Traces of powers of H for eight Pauli strings on four qubits

Each site has a spin ½ with Pauli matrices X, Y, Z, and a string is a product of these. From symmetries and four moments of the spectrum, bound the lowest eigenvalue E₀ of
  (a) H = X₁ + Z₁ + 3Y₁Y₂ + 3X₁Z₃ + X₁Z₄ − 3Z₃Z₄ − 2X₃Y₄ + 2Z₁Z₂Z₃
  (b) H = X₁ + Z₁ − Y₁Y₂ − X₁Z₃ + 2X₁Z₄ + Z₃Z₄ + 2X₃Y₄ − 2Z₁Z₂Z₃

Bounds are rounded outwards (lower ones down, upper ones up). Percentages come from the rounded numbers as printed.

(a) Let τ be the trace divided by 16, which picks out the constant term. Then τ(H) = 0 and τ(H²) = 1 + 1 + 9 + 9 + 1 + 9 + 4 + 4 = 38. The commuting pairs give
  2(X₁)(3X₁Z₃) = 6Z₃
  2(X₁)(X₁Z₄) = 2Z₄
  2(X₁)(−3Z₃Z₄) = −6X₁Z₃Z₄
  2(X₁)(−2X₃Y₄) = −4X₁X₃Y₄
  2(Z₁)(−3Z₃Z₄) = −6Z₁Z₃Z₄
  2(Z₁)(−2X₃Y₄) = −4Z₁X₃Y₄
  2(Z₁)(2Z₁Z₂Z₃) = 4Z₂Z₃
  2(3Y₁Y₂)(−3Z₃Z₄) = −18Y₁Y₂Z₃Z₄
  2(3Y₁Y₂)(−2X₃Y₄) = −12Y₁Y₂X₃Y₄
  2(3Y₁Y₂)(2Z₁Z₂Z₃) = −12X₁X₂Z₃
  2(3X₁Z₃)(X₁Z₄) = 6Z₃Z₄
  2(3X₁Z₃)(−3Z₃Z₄) = −18X₁Z₄
  2(X₁Z₄)(−3Z₃Z₄) = −6X₁Z₃
  2(−3Z₃Z₄)(−2X₃Y₄) = 12Y₃X₄
  2(−3Z₃Z₄)(2Z₁Z₂Z₃) = −12Z₁Z₂Z₄
so H² = 38 + 6Z₃ + 2Z₄ − 6X₁Z₃Z₄ − 4X₁X₃Y₄ − 6Z₁Z₃Z₄ − 4Z₁X₃Y₄ + 4Z₂Z₃ − 18Y₁Y₂Z₃Z₄ − 12Y₁Y₂X₃Y₄ − 12X₁X₂Z₃ + 6Z₃Z₄ − 18X₁Z₄ − 6X₁Z₃ + 12Y₃X₄ − 12Z₁Z₂Z₄. Pairing equal strings, τ(H³) = 3·(−6) − 18 − 3·6 = −54 and τ(H⁴) = 38² + 6² + 2² + 6² + 4² + 6² + 4² + 4² + 18² + 12² + 12² + 6² + 18² + 6² + 12² + 12² = 2900.

By Samuelson's inequality, a value taken by a fraction w of a list is within √(variance·(1/w − 1)) of its mean. With w = 1/16, E₀ ≥ −√(38·15) = −√570 ≥ −23.8747.

The same inequality holds for the spectrum of (H − 3/2)². For (H − a)², the mean is τ(H²) + a² and the variance is τ(H⁴) − τ(H²)² − 4aτ(H³) + 4a²τ(H²). Here the mean is 38 + 9/4 = 161/4 and the variance is 2900 − 1444 + 324 + 342 = 2122. So (E₀ − 3/2)² ≤ 161/4 + √(2122·15) = 161/4 + √31830, and E₀ ≥ −13.2872.

The best mixed state proportional to (H − b)² has as its energy the lower root of τ(H²)x² − τ(H³)x − τ(H²)². From 38x² + 54x − 1444 = 0, E₀ ≤ −6.9157. To do better, take these blocks side by side (unnormalized, with Z = 1 on ↑):
  3|↑↑⟩ + 5|↑↓⟩ − 7|↓↑⟩ − 2|↓↓⟩ on sites 1 and 2, with ⟨X₁⟩ = −62/87, ⟨Z₁⟩ = −19/87, ⟨Y₁Y₂⟩ = −2/3, ⟨Z₁Z₂⟩ = −61/87
  4|↑↑⟩ + i|↓↓⟩ on sites 3 and 4, with ⟨Z₃⟩ = ⟨Z₄⟩ = 15/17, ⟨X₃Y₄⟩ = 8/17, ⟨Z₃Z₄⟩ = 1
A term's mean is the product of its parts' means in the blocks. This gives ⟨H⟩ = −62/87 − 19/87 + 3·(−2/3) + 3·(−62/87)·(15/17) + (−62/87)·(15/17) − 3 − 2·(8/17) + 2·(−61/87)·(15/17) = −5238/493 ≤ −10.6247.

Hence −13.2872 ≤ E₀ ≤ −10.6247, a gap of 25% of the trial energy's depth below the spectrum's mean (at 0). Numerically (uncertified) E₀ ≈ −10.7164, so the lower bound has 97% of the slack.

(b) Here τ(H²) = 1 + 1 + 1 + 1 + 4 + 1 + 4 + 4 = 17. The commuting pairs give
  2(X₁)(−X₁Z₃) = −2Z₃
  2(X₁)(2X₁Z₄) = 4Z₄
  2(X₁)(Z₃Z₄) = 2X₁Z₃Z₄
  2(X₁)(2X₃Y₄) = 4X₁X₃Y₄
  2(Z₁)(Z₃Z₄) = 2Z₁Z₃Z₄
  2(Z₁)(2X₃Y₄) = 4Z₁X₃Y₄
  2(Z₁)(−2Z₁Z₂Z₃) = −4Z₂Z₃
  2(−Y₁Y₂)(Z₃Z₄) = −2Y₁Y₂Z₃Z₄
  2(−Y₁Y₂)(2X₃Y₄) = −4Y₁Y₂X₃Y₄
  2(−Y₁Y₂)(−2Z₁Z₂Z₃) = −4X₁X₂Z₃
  2(−X₁Z₃)(2X₁Z₄) = −4Z₃Z₄
  2(−X₁Z₃)(Z₃Z₄) = −2X₁Z₄
  2(2X₁Z₄)(Z₃Z₄) = 4X₁Z₃
  2(Z₃Z₄)(2X₃Y₄) = 4Y₃X₄
  2(Z₃Z₄)(−2Z₁Z₂Z₃) = −4Z₁Z₂Z₄
so H² = 17 − 2Z₃ + 4Z₄ + 2X₁Z₃Z₄ + 4X₁X₃Y₄ + 2Z₁Z₃Z₄ + 4Z₁X₃Y₄ − 4Z₂Z₃ − 2Y₁Y₂Z₃Z₄ − 4Y₁Y₂X₃Y₄ − 4X₁X₂Z₃ − 4Z₃Z₄ − 2X₁Z₄ + 4X₁Z₃ + 4Y₃X₄ − 4Z₁Z₂Z₄. Pairing equal strings, τ(H³) = −4 + 2·(−2) − 4 = −12 and τ(H⁴) = 17² + 2² + 4² + 2² + 4² + 2² + 4² + 4² + 2² + 4² + 4² + 4² + 2² + 4² + 4² + 4² = 469.

With w = 1/16, E₀ ≥ −√(17·15) = −√255 ≥ −15.9688.

The same inequality holds for the spectrum of (H − 1/2)². Here the mean is 17 + 1/4 = 69/4 and the variance is 469 − 289 + 24 + 17 = 221. So (E₀ − 1/2)² ≤ 69/4 + √(221·15) = 69/4 + √3315, and E₀ ≥ −8.1503.

From 17x² + 12x − 289 = 0, E₀ ≤ −4.4911. To do better, take these blocks side by side:
  2|↑↑⟩ − 2|↑↓⟩ − 4|↓↑⟩ + |↓↓⟩ on sites 1 and 2, with ⟨X₁⟩ = −4/5, ⟨Z₁⟩ = −9/25, ⟨Y₁Y₂⟩ = 12/25, ⟨Z₁Z₂⟩ = −3/5
  −i|↑↓⟩ + 4|↓↑⟩ on sites 3 and 4, with ⟨Z₃⟩ = −15/17, ⟨Z₄⟩ = 15/17, ⟨X₃Y₄⟩ = −8/17, ⟨Z₃Z₄⟩ = −1
This gives ⟨H⟩ = −4/5 − 9/25 − 12/25 − (−4/5)·(−15/17) + 2·(−4/5)·(15/17) − 1 + 2·(−8/17) − 2·(−3/5)·(−15/17) = −2872/425 ≤ −6.7576.

Hence −8.1503 ≤ E₀ ≤ −6.7576, a gap of 21% of the trial energy's depth below the spectrum's mean (at 0). Numerically E₀ ≈ −6.7931, so the lower bound has 97% of the slack.